Foreseeing from small pieces where a 2-RDM bound needs help: two C–C π bonds and one Si–C σ bond of silylacetylene

Silylacetylene (C₂H₄Si, SMILES C#C[SiH3], with its heavy atoms numbered from the left). Its heavy atoms lie along y. Bond lengths in Å: C1–C2 1.20; C2–Si 1.85. We keep 6 electrons in 6 localized RHF/cc-pVDZ orbitals, and freeze the other 24. Filled in the mean field: 1 = σ(C2–Si), 2 = πx(C1–C2), 3 = πz(C1–C2). Empty: 4 = πx*(C1–C2), 5 = πz*(C1–C2), 6 = σ*(C2–Si).

H = Σ h_pq E_pq + ½ Σ (pq|rs)(E_pq E_rs − δ_qr E_ps), where E_pq = a_p†a_q + b_p†b_q, and a and b annihilate up and down electrons. Our bounds are for this finite model, defined by these rounded integrals, with h_pq = h_qp, (pq|rs) = (qp|rs) = (rs|pq) and all others zero. All energies are in millihartree.
h11 = −2761, h22 = −2452, h33 = −2452, h44 = −2170, h55 = −2170, h66 = −1601, h16 = −406, h24 = 225, h35 = 225
(11|11) = 632, (11|22) = 378, (11|33) = 378, (11|44) = 411, (11|55) = 411, (11|66) = 467, (22|22) = 469, (22|33) = 431, (22|44) = 481, (22|55) = 446, (22|66) = 292, (33|33) = 469, (33|44) = 446, (33|55) = 481, (33|66) = 292, (44|44) = 522, (44|55) = 481, (44|66) = 315, (55|55) = 522, (55|66) = 315, (66|66) = 418
(12|12) = 23, (13|13) = 23, (14|14) = 37, (15|15) = 37, (16|16) = 97, (23|23) = 19, (24|24) = 134, (25|25) = 14, (26|26) = 8, (34|34) = 14, (35|35) = 134, (36|36) = 8, (45|45) = 21, (46|46) = 15, (56|56) = 15
(11|16) = 100, (11|24) = −121, (11|35) = −121, (22|16) = 81, (22|24) = −4, (22|35) = −3, (33|16) = 81, (33|24) = −3, (33|35) = −4, (44|16) = 99, (44|24) = −2, (44|35) = −1, (55|16) = 99, (55|24) = −1, (55|35) = −2, (66|16) = 43, (66|24) = −88, (66|35) = −88
(12|14) = −27, (12|26) = 9, (12|46) = −15, (13|15) = −27, (13|36) = 9, (13|56) = −15, (14|26) = −13, (14|46) = 21, (15|36) = −13, (15|56) = 21, (16|24) = −41, (16|35) = −41, (23|45) = 17, (24|35) = 107, (25|34) = 14, (26|46) = −10, (36|56) = −10

We want to raise a lower bound on the energy E of the lowest singlet. In a large molecule, trying every condition would be too slow. Can small pieces of it, as in the method of increments, tell us which to add? The variational 2-RDM (two-electron reduced density matrix) lower bound, or bootstrap, is a semidefinite program. Its unknowns are the one- and two-body moments (expectation values), and it minimizes ⟨H⟩ under conditions that the true state meets. The moments that it finds, the minimizer, need not be those of any state. They can be taken real, and averaged over spin rotations and the changes of orbitals' signs that leave H unchanged. We start with the sum rules ⟨N⟩ = 6, ⟨E_pq N⟩ = 6⟨E_pq⟩ and ⟨S²⟩ = 0, and with ⟨O†O⟩ ≥ 0 for every O that removes two electrons (the P condition), adds two (Q) or moves one (G). At each step we try several further conditions, and keep the cheapest that gains at least three quarters as much as the best.

For orbital 1, say, n1 = E11, m1 = 2 − n1, S1 is its spin, and z1, s1 and d1 project on zero, single and double occupation. A configuration lists the number of electrons in each orbital. The upper bound comes from a trial state, here the lowest singlet eigenvector, at −9220.003. Its main configurations, with their weights rounded down, are 222000 93.6%, 211110 2.0%, 202200 1.5%, 220020 1.5%, 022002 0.38%, 112101 0.19%. Numbers are computed in floating point unless they are called proved. Proved bounds are rounded outwards. Unproved energies and gains can be off by 1 in their last digit, as we round them so that they add up. Working uses the printed numbers, an expectation value given without working uses the unrounded moments, and a 0 may be a small number rounded.

We group each empty orbital with the filled one with which it has the largest exchange integral (pq|pq), which gives {1,6}, {2,4} and {3,5}. A piece is a few of these groups, with the other orbitals frozen at their mean-field occupations. P, Q and G are exact for two electrons or two holes, so the error starts with pairs of groups. We compare them with the lowest singlet of each such piece that has two to four empty orbitals.
piece | filled orbitals | largest integral that excites both | gap
{1,2,4,6} | σ(C2–Si) and πx(C1–C2) | (16|24) = −41 | 1.392
{1,3,5,6} | σ(C2–Si) and πz(C1–C2) | (16|35) = −41 | 1.392
{2,3,4,5} | πx(C1–C2) and πz(C1–C2) | (24|35) = 107 | 1.952
If these errors simply added, the whole bound's would be 4.736.

Step 1. P, Q and G give −9225.234, which leaves a gap of 5.231. We show a few of the moments, rounded, in units of 10⁻⁴. We mostly pick ones that differ a lot from the trial state's, or that a test below depends on.
moment | meaning | trial state | minimizer
d6 | σ*(C2–Si) doubly occupied | 41 | 67
m1m2 | holes in σ(C2–Si) times holes in πx(C1–C2) | 32 | 117
m1m3 | holes in σ(C2–Si) times holes in πz(C1–C2) | 32 | 117
m1n4 | holes in σ(C2–Si) times electrons in πx*(C1–C2) | 49 | 131
m1n6 | holes in σ(C2–Si) times electrons in σ*(C2–Si) | 209 | 331
E61² | a pair from σ(C2–Si) to σ*(C2–Si) | −1274 | −1575
E42E53 | electrons from πx(C1–C2) to πx*(C1–C2) and from πz(C1–C2) to πz*(C1–C2) | −2717 | −3033
Against the trial state, the minimizer changes the terms of H that move no electrons by +7.89. Among the others, it saves most on moving two electrons from πx(C1–C2) and πz(C1–C2) to πx*(C1–C2) and πz*(C1–C2) (−6.67), then a pair from σ(C2–Si) to σ*(C2–Si) (−2.93).
With K = n4 + n5 + n6 electrons excited, ⟨K(K − 1)⟩/⟨K⟩ would be 1 for double excitations alone. It is 1.12 in the trial state and 1.35 in the minimizer, whose excitations come in larger bunches.

To find the numbered tests, we scan thousands of simple inequalities at the minimizer, and pick a few that it breaks, favouring short ones with a large estimated gain.

Erdahl's T2 condition is ⟨O†O + OO†⟩ ≥ 0 for any sum O of products of a creator followed by two annihilators. The three-body terms cancel.
(1) This tests the amplitude for moving two electrons from σ(C2–Si) and πz*(C1–C2) to πz(C1–C2) and σ*(C2–Si) with the T2 operators u = E31a6, v = E34a2 and w = E56a6, writing (u,v) for ⟨u†v + vu†⟩.
(u,u) = ⟨m1 − ½ m1m3 − ½ m1n6 + ½ m3n6 − 2 S1·S3⟩ = 182 − ½(117) − ½(331) + ½(91) − 2(−4) = 11.5
(v,v) = ⟨m2 − ½ m2m3 − ½ m2n4 + ½ m3n4 − 2 S3·S4⟩ = 636 − ½(280) − ½(1030) + ½(293) − 2(64) = −0.5, which is already impossible
(w,w) = ⟨½ n5 + d6 − ½ n5n6⟩ = ½(640) + 67 − ½(103) = 335.5
(u,v) = ⟨½ E62E14⟩ = ½(24) = 12
(u,w) = ⟨½ E31E65⟩ = ½(270) = 135
(v,w) = 0
For O = 2u − v − w, (O,O) = 4(11.5) + (−0.5) + 335.5 − 4(12) − 4(135) + 2(0) = −207, which is impossible. The trial state gives 179.

(2) X = m1 − n6, or 2 less the electrons in σ(C2–Si) and σ*(C2–Si), takes integer values, so X² ≥ X.
⟨X⟩ = ⟨m1 − n6⟩ = 182 − 173 = 9
⟨X²⟩ = ⟨m1 + n6 + 2 z1 + 2 d6 − 2 m1n6⟩ = 182 + 173 + 2(88) + 2(67) − 2(331) = 3
⟨½X(X − 1)⟩ = ½(3) − ½(9) = −3, which is impossible. The trial state gives 10.1.

T1 is like T2, but for products of three annihilators. Braces limit O to some orbitals. Doublet or quartet limits O to that spin. We can ask that a few orbitals have a positive reduced density matrix, with only the electron numbers and spins that the other orbitals can complete. Its higher moments are new unknowns, shared with any other condition on those orbitals.
A condition's cost is its number of Lagrange multipliers: one for an equation or inequality, and r(r + 1)/2 for each spin block with r rows, which makes 2034 for P, Q and G. Its gain is the rise in the bound when we add it and solve again. Its gain in its piece is defined in the same way, for the piece made of its own orbitals, with the conditions kept so far that lie there.
condition | cost | gain in its piece | gain
T1 on {2,3,4,5} | 220 | 0.544 | 0.455
quartet T2 on {1,2,4,6} | 300 | 1.314 | 0.910
quartet T2 on {1,3,5,6} | 300 | 1.314 | 0.910
quartet T2 on {2,3,4,5} | 300 | 0.544 | 0.362
density matrix of {1,2,4,6} | 860 | 1.392 | 1.753
density matrix of {1,3,5,6} | 860 | 1.392 | 1.753
We keep the density matrix of {1,2,4,6}, and the gap falls to 3.478.

Step 2.
moment | meaning | trial state | minimizer
z1 | σ(C2–Si) empty | 50 | 63
m1m3 | holes in σ(C2–Si) times holes in πz(C1–C2) | 32 | 193
n5n6 | electrons in πz*(C1–C2) times electrons in σ*(C2–Si) | 31 | 182
S1·S5 | spin correlation of σ(C2–Si) and πz*(C1–C2) | 4 | 28
E42E53 | electrons from πx(C1–C2) to πx*(C1–C2) and from πz(C1–C2) to πz*(C1–C2) | −2717 | −2936
⟨K(K − 1)⟩/⟨K⟩ is 1.34, against 1.12 in the trial state.

The negative eigenvalues of the whole T1 matrix, over spin orbitals, add up to −579 in those units, with most weight on products of the orbitals 156 (8%), 336 (7%), 136 (7%) and 155 (7%). Those of T2 add up to −3222, led by 3†15 (6%), 5†36 (6%), 5†35 (4%) and 3†35 (4%).

(3) The spin of πz*(C1–C2) can couple to σ(C2–Si) only while that holds one electron, and S1·S5 is −¾ in a singlet and ¼ in a triplet. So S1·S5 ≤ ¼ s1.
⟨¼ s1 − S1·S5⟩ = ¼(38) − 28 = −18.5, which is impossible. The trial state gives 6.6.

T2′ extends T2 by letting each of its two squares add its own single annihilators, on any of the same orbitals, to O.
(4) This tests the spins and occupations of σ(C2–Si) and πz*(C1–C2) with the T2′ operators u = a1E15, v = E36a1 and w = m1a5.
(u,u) = ⟨m1 − z1 − 2 S1·S5⟩ = 165 − 63 − 2(28) = 46
(v,v) = ⟨m1 − ½ m1m3 − ½ m1n6 + ½ m3n6 − 2 S3·S6⟩ = 165 − ½(193) − ½(265) + ½(178) − 2(28) = −31, which is already impossible
(w,w) = ⟨m1 + 2 z1⟩ = 165 + 2(63) = 291
(u,v) = ⟨E63E15⟩ = 18
(u,w) = ⟨½ m1 + z1⟩ = ½(165) + 63 = 145.5
(v,w) = ⟨½ E63E15⟩ = ½(18) = 9
For O = 2u − v − w, (O,O) = 4(46) + (−31) + 291 − 4(18) − 4(145.5) + 2(9) = −192, which is impossible. The trial state gives 142.

condition | cost | gain in its piece | gain
T1 on {2,3,4,5} | 220 | 0.544 | 0.281
quartet T2 on {1,2,4,6} | 300 | 0.000 | 0.000
density matrix of {1,3,5,6} | 860 | 1.392 | 1.252
T2′ on {1,3,5,6} | 2928 | 1.392 | 0.980
T2′ on {2,3,4,5} | 2928 | 1.394 | 0.419
The last addition has cut the gain of quartet T2 on {1,2,4,6} from 0.910 to 0.000. We keep the density matrix of {1,3,5,6}, and the gap falls to 2.226.

Step 3.
moment | meaning | trial state | minimizer
n4 | electrons in πx*(C1–C2) | 586 | 633
n5 | electrons in πz*(C1–C2) | 586 | 633
m2n4 | holes in πx(C1–C2) times electrons in πx*(C1–C2) | 916 | 1000
S3·S4 | spin correlation of πz(C1–C2) and πx*(C1–C2) | 45 | 59
E42E53 | electrons from πx(C1–C2) to πx*(C1–C2) and from πz(C1–C2) to πz*(C1–C2) | −2717 | −2906

(5) This tests the amplitude for moving two electrons from πx(C1–C2) and πx*(C1–C2) to πz(C1–C2) and πz*(C1–C2) with the T2 operators u = E34a2, v = E32a4 and w = E45a4.
(u,u) = ⟨m2 − ½ m2m3 − ½ m2n4 + ½ m3n4 − 2 S3·S4⟩ = 8
(v,v) = ⟨m2 − ½ m2m3 − ½ m2n4 + ½ m3n4 − 2 S2·S3⟩ = 295
(w,w) = ⟨n4 − d4 − 2 S4·S5⟩ = 609
(u,v) = ⟨−½ m2 + ¼ m2m3 + ¼ m2n4 − ¼ m3n4 + S2·S3 − S2·S4 + S3·S4⟩ = 58
(u,w) = ⟨−½ E32E54⟩ = 41
(v,w) = ⟨E32E54⟩ = −81
For O = 9u − 2v − w, (O,O) = 81(8) + 4(295) + 609 − 36(58) − 18(41) + 4(−81) = −713, which is impossible. The trial state gives 1696.

condition | cost | gain in its piece | gain
T1 on {1,2,4,6} | 220 | 0.000 | 0.000
T1 on {2,3,4,5} | 220 | 0.544 | 0.100
T2′ on {1,2,4,6} | 2928 | 0.000 | 0.000
T2′ on {1,3,5,6} | 2928 | 0.000 | 0.000
T2′ on {2,3,4,5} | 2928 | 1.394 | 0.326
We keep T2′ on {2,3,4,5}, and the gap falls to 1.900.

Step 4.
moment | meaning | trial state | minimizer
m2 | holes in πx(C1–C2) | 577 | 608
S2·S4 | spin correlation of πx(C1–C2) and πx*(C1–C2) | −136 | −152
S3·S5 | spin correlation of πz(C1–C2) and πz*(C1–C2) | −136 | −152
E42² | a pair from πx(C1–C2) to πx*(C1–C2) | −2540 | −2605
E42E53 | electrons from πx(C1–C2) to πx*(C1–C2) and from πz(C1–C2) to πz*(C1–C2) | −2717 | −2930
Against the trial state, the minimizer changes the terms of H that move no electrons by +3.59. Among the others, it saves most on moving two electrons from πx(C1–C2) and πz(C1–C2) to πx*(C1–C2) and πz*(C1–C2) (−4.20).

The negative eigenvalues of T1 add up to −25, led by 245 (18%), 345 (18%), 244 (8%) and 355 (8%). Those of T2 add up to −319, led by 4†24 (8%), 5†35 (8%), 2†24 (4%) and 3†35 (4%).

condition | cost | gain in its piece | gain
T1 on {1,3,5,6} | 220 | 0.000 | 0.000
T1 on {2,3,4,5} | 220 | 0.000 | 0.000
quartet T2 on {1,2,4,6} | 300 | 0.000 | 0.000
density matrix of {2,3,4,5} | 860 | 0.558 | 0.303
We keep the density matrix of {2,3,4,5}, and the gap falls to 1.597.

In one more step we solve with 4 conditions, but find none that narrows the gap, so we stop.

At three of the four steps, a condition with the largest gain in its piece also gained most in the whole. These four additions cost 5508. Leaving out each addition in turn would lose 1.033, 1.033, 0.000 and 0.303. So T2′ on {2,3,4,5} could now be dropped. For comparison, P, Q and G would leave 2.046 with all of T1 at a cost of 2695, or 0.580 with all of T2′ at a cost of 30201.

For the conditions that we kept, the Lagrange multipliers write H as a constant plus terms with nonnegative expectation values (a sum-of-squares certificate, too long to print). Rounding them and the trial state, checking in exact arithmetic and rounding the result outwards proves −9221.601 ≤ E ≤ −9220.003.
Evaluating the certificate in the trial state shows where the remaining gap is, rounded so as to add up: 0.014 in P, 0.024 in Q, 0.692 in G, 0.188 in the density matrix of {1,2,4,6}, 0.188 in the density matrix of {1,3,5,6} and 0.491 in the density matrix of {2,3,4,5}. The other condition has under 0.001.